Boundary terms in a cluster bound for the Hubbard model on a two-dimensional net with 8-rings and two sites per cell at n = 1

Spin-½ electrons move on an infinite two-dimensional lattice with sites A and B in each cell. Each cell's bonds, with the far end's cell offset in brackets, are of two types:
  α: A–B
  β: A–A(0,1), B–B(1,1)
Each site has three bonds.

  H = −Σ_bonds t T_ij + Σ_sites (U/2) q_i²,

with T_ij = Σ_σ (c†_iσ c_jσ + h.c.) and q_i = n_i − 1. Here t = 1 and U = 5. There is n = 1 electron per site, and e is the ground-state energy per site.

Take the cluster A00 B00 A01 B01 A02, with sites numbered 1 to 5 in that order. Sites are named by position, so B10 is site B of cell (1,0). Which equalities between the means of equivalent operators raise its lower bound on e most, once the weights of H's own terms are optimized?

Bounds are rounded outwards (lower ones down, upper ones up). Gaps and percentages come from the printed numbers.

Averaging a ground state over the lattice's symmetries keeps its energy and gives equivalent terms equal means. All sites are equivalent. So if a cluster operator h has the same total coefficient, for each type of term, as one cell of H, then 2e = ⟨h⟩, which is at least the lowest level λ of h over all sectors of particle number and Sᶻ. Particle–hole symmetry makes a chemical potential unnecessary. A cluster's means refer to the lowest state of h, or to a mixture if there are several. The cluster has the bonds α 12 34, β 13 35. Equal weights give
  h = −0.5(T_12 + T_34) − (T_13 + T_35) + (q_1² + q_2² + q_3² + q_4² + q_5²),
and e ≥ −1.1305. The largest sector has 100 states. Some of the means that should agree are (uncertified)
  q_1² 0.263, q_2² 0.142, q_3² 0.350, q_4² 0.048, q_5² 0.251;
  T_12 1.190, T_34 0.481;
  T_13 1.048, T_35 1.432.
The optimized weights round to
  h = −0.08 T_12 − 0.92 T_34 − 1.06 T_13 − 0.94 T_35 + 0.63 q_1² − 0.03 q_2² + 4.17 q_3² + 0.11 q_4² + 0.12 q_5².
With 0, 1, 2, … electrons the lowest levels are about 5.00, 0.19, −1.39, −1.66, −1.739, −1.741, −1.739, −1.66, −1.39, 0.19, 5.00. The proved minimum gives e ≥ −1.7413/2 ≥ −0.8707. A separate certificate, not shown, has less rounded coefficients, and its own minimum over all particle numbers gives −0.8706.

Upper bounds come from trial states. Uncorrelated sites, filled at random so as to minimize just the on-site terms, have energy 0. A Hartree–Fock state in a doubled cell (local spins up to 0.39, hardly any net spin) gives e ≤ −0.5554. Separate strips holding 8/9 of the bonds, in matrix-product states of bond dimension 120, give e ≤ −0.5718. A gap is the distance from a lower bound to −0.5718, relative to the energy 0.5718 gained over the uncorrelated sites.

If operators F and G are equivalent in the lattice, a multiple of F − G may be added to h, and the best one forces ⟨F⟩ = ⟨G⟩. We write S_i for the spin at i, X_ij = Σ_σ (c†_iσ c_jσ + h.c.)(n_i,−σ − ½), Y_ij = Σ_σ (c†_iσ c_jσ + h.c.)(n_i,−σ − n_j,−σ)², S_ij = ½ c†_i σ c_j + h.c. (σ being the Pauli matrices) and R_kij = c†_k↑ c†_k↓ (c_i↓ c_j↑ + c_j↓ c_i↑) + h.c. For the five types of operator whose means disagree most, among simple ones on up to three orbitals, imposing just the most violated relation gives
  S_2·S_14 − S_4·S_23, with mean 0.179: e ≥ −0.8656;
  X_45 − X_23, with mean 0.176: e ≥ −0.8587;
  X_54 − X_32, with mean 0.149: e ≥ −0.8592;
  S_3·S_4 − S_1·S_2, with mean 0.140: e ≥ −0.8637;
  S_1·S_23 − S_3·S_45, with mean 0.135: e ≥ −0.8598.
Each step below makes such trials and keeps the best, reoptimizing all coefficients. An arrow is a translation, and ~ another symmetry.
step | F | G | their sites | ⟨F⟩, ⟨G⟩ before | both after | lower bound | its rise as a share of the starting gap
1 | X_45 | X_23 | B01 A02 → B00 A01 | 0.148, −0.028 | 0.036 | −0.8587 | 4.0%
2 | S_1·S_23 | S_3·S_45 | A00 B00 A01 → A01 B01 A02 | −0.185, −0.348 | −0.259 | −0.8433 | 5.2%
3 | X_54 | X_32 | A02 B01 → A01 B00 | 0.106, −0.020 | −0.00007 | −0.8367 | 2.2%
4 | S_3·S_45 | S_3·S_14 | A01 B01 A02 ~ A01 A00 B01 | −0.253, −0.310 | −0.273 | −0.8337 | 1.0%
5 | S_5·S_14 | S_1·S_45 | A02 A00 B01 ~ A00 B01 A02 | 0.061, −0.012 | 0.004 | −0.8304 | 1.1%
6 | X_41 | X_45 | B01 A00 ~ B01 A02 | 0.114, 0.011 | 0.035 | −0.8289 | 0.5%
7 | R_123 | R_345 | A00 B00 A01 → A01 B01 A02 | 0.178, 0.149 | 0.160 | −0.8256 | 1.1%
8 | X_51 | X_15 | A02 A00 ~ A00 A02 | 0.130, 0.080 | 0.104 | −0.8239 | 0.6%
9 | q_3 T_45 | q_1 T_23 | A01 B01 A02 → A00 B00 A01 | −0.146, −0.181 | −0.157 | −0.8215 | 0.8%
10 | S_4·S_23 | S_2·S_14 | B01 B00 A01 ~ B00 A00 B01 | 0.220, 0.142 | 0.229 | −0.8209 | 0.2%
11 | q_3² S_4·S_5 | q_1² S_2·S_3 | A01 B01 A02 → A00 B00 A01 | −0.009, −0.027 | −0.012 | −0.8201 | 0.3%
12 | S_2·S_3 | S_1·S_4 | B00 A01 ~ A00 B01 | 0.076, 0.044 | 0.072 | −0.8194 | 0.2%
13 | q_2² T_34 | q_4² T_12 | B00 A01 B01 ~ B01 A00 B00 | 0.224, 0.172 | 0.218 | −0.8192 | 0.1%
14 | q_4² S_2·S_3 | q_2² S_1·S_4 | B01 B00 A01 ~ B00 A00 B01 | −0.016, −0.043 | −0.010 | −0.8189 | 0.1%
15 | Y_13 | Y_35 | A00 A01 → A01 A02 | 0.734, 0.726 | 0.729 | −0.8186 | 0.1%

At step 7 the largest mismatch, 0.034 between S_4·S_23 and S_2·S_14, would have gained 0.0002, against 0.0033 for the one kept.

Optimizing the weights of H's terms imposes 6 relations and gives −0.8706. Whole families, with P_ij = c†_i↑ c†_i↓ c_j↓ c_j↑ + h.c., add to that:
family | more relations | lower bound | share of that gap closed
+ q_k² S_i·S_j | 11 | −0.8357 | 12%
+ S_i·S_j | 4 | −0.8485 | 7.4%
+ X_ij | 5 | −0.8512 | 6.5%
+ S_k·S_ij | 4 | −0.8531 | 5.9%
+ P_ij | 4 | −0.8543 | 5.5%
+ R_kij | 4 | −0.8545 | 5.4%
+ q_i q_j | 4 | −0.8558 | 5.0%
+ q_k² T_ij | 7 | −0.8600 | 3.5%
+ q_k T_ij | 4 | −0.8610 | 3.2%
+ q_i² q_j² | 4 | −0.8619 | 2.9%
+ Y_ij | 2 | −0.8642 | 2.1%
+ the families on up to two orbitals together | 23 | −0.8342 | 12%
+ the families on up to three orbitals together | 53 | −0.8168 | 18%
The first eight families' largest mismatches at the optimized weights are q_5² S_3·S_4 0.011 against q_3² S_1·S_2 −0.077; S_3·S_4 −0.218 against S_1·S_2 −0.358; X_45 0.148 against X_23 −0.028; S_2·S_14 0.279 against S_4·S_23 0.100; P_23 −0.002 against P_45 −0.083; R_123 0.201 against R_345 0.151; q_2 q_3 −0.002 against q_4 q_5 −0.083; q_2² T_13 0.239 against q_4² T_35 0.163.
The last row took 2 s from a warm start, and the 15 chosen relations reach 97% of its gain over their starting point.

The gap 0.2450 of the best bound splits among the terms of H by the difference of their uncertified means:
term | coefficient per site | mean in the bound | in the best trial state | part of the gap
q_i² | 2.5 | 0.2401 | 0.1695 | −0.177
T_ij on α bonds | −0.5 | 0.8644 | 0.8333 | 0.016
T_ij on β bonds | −1 | 0.9847 | 0.5790 | 0.406

Result: −0.8168 ≤ e ≤ −0.5718, a gap of 43%. The lower bound comes from adding the families on up to three orbitals together, by a separate certificate that is not shown. The best mean-field energy found, −0.5554, is too high by 0.0164 to 0.2614.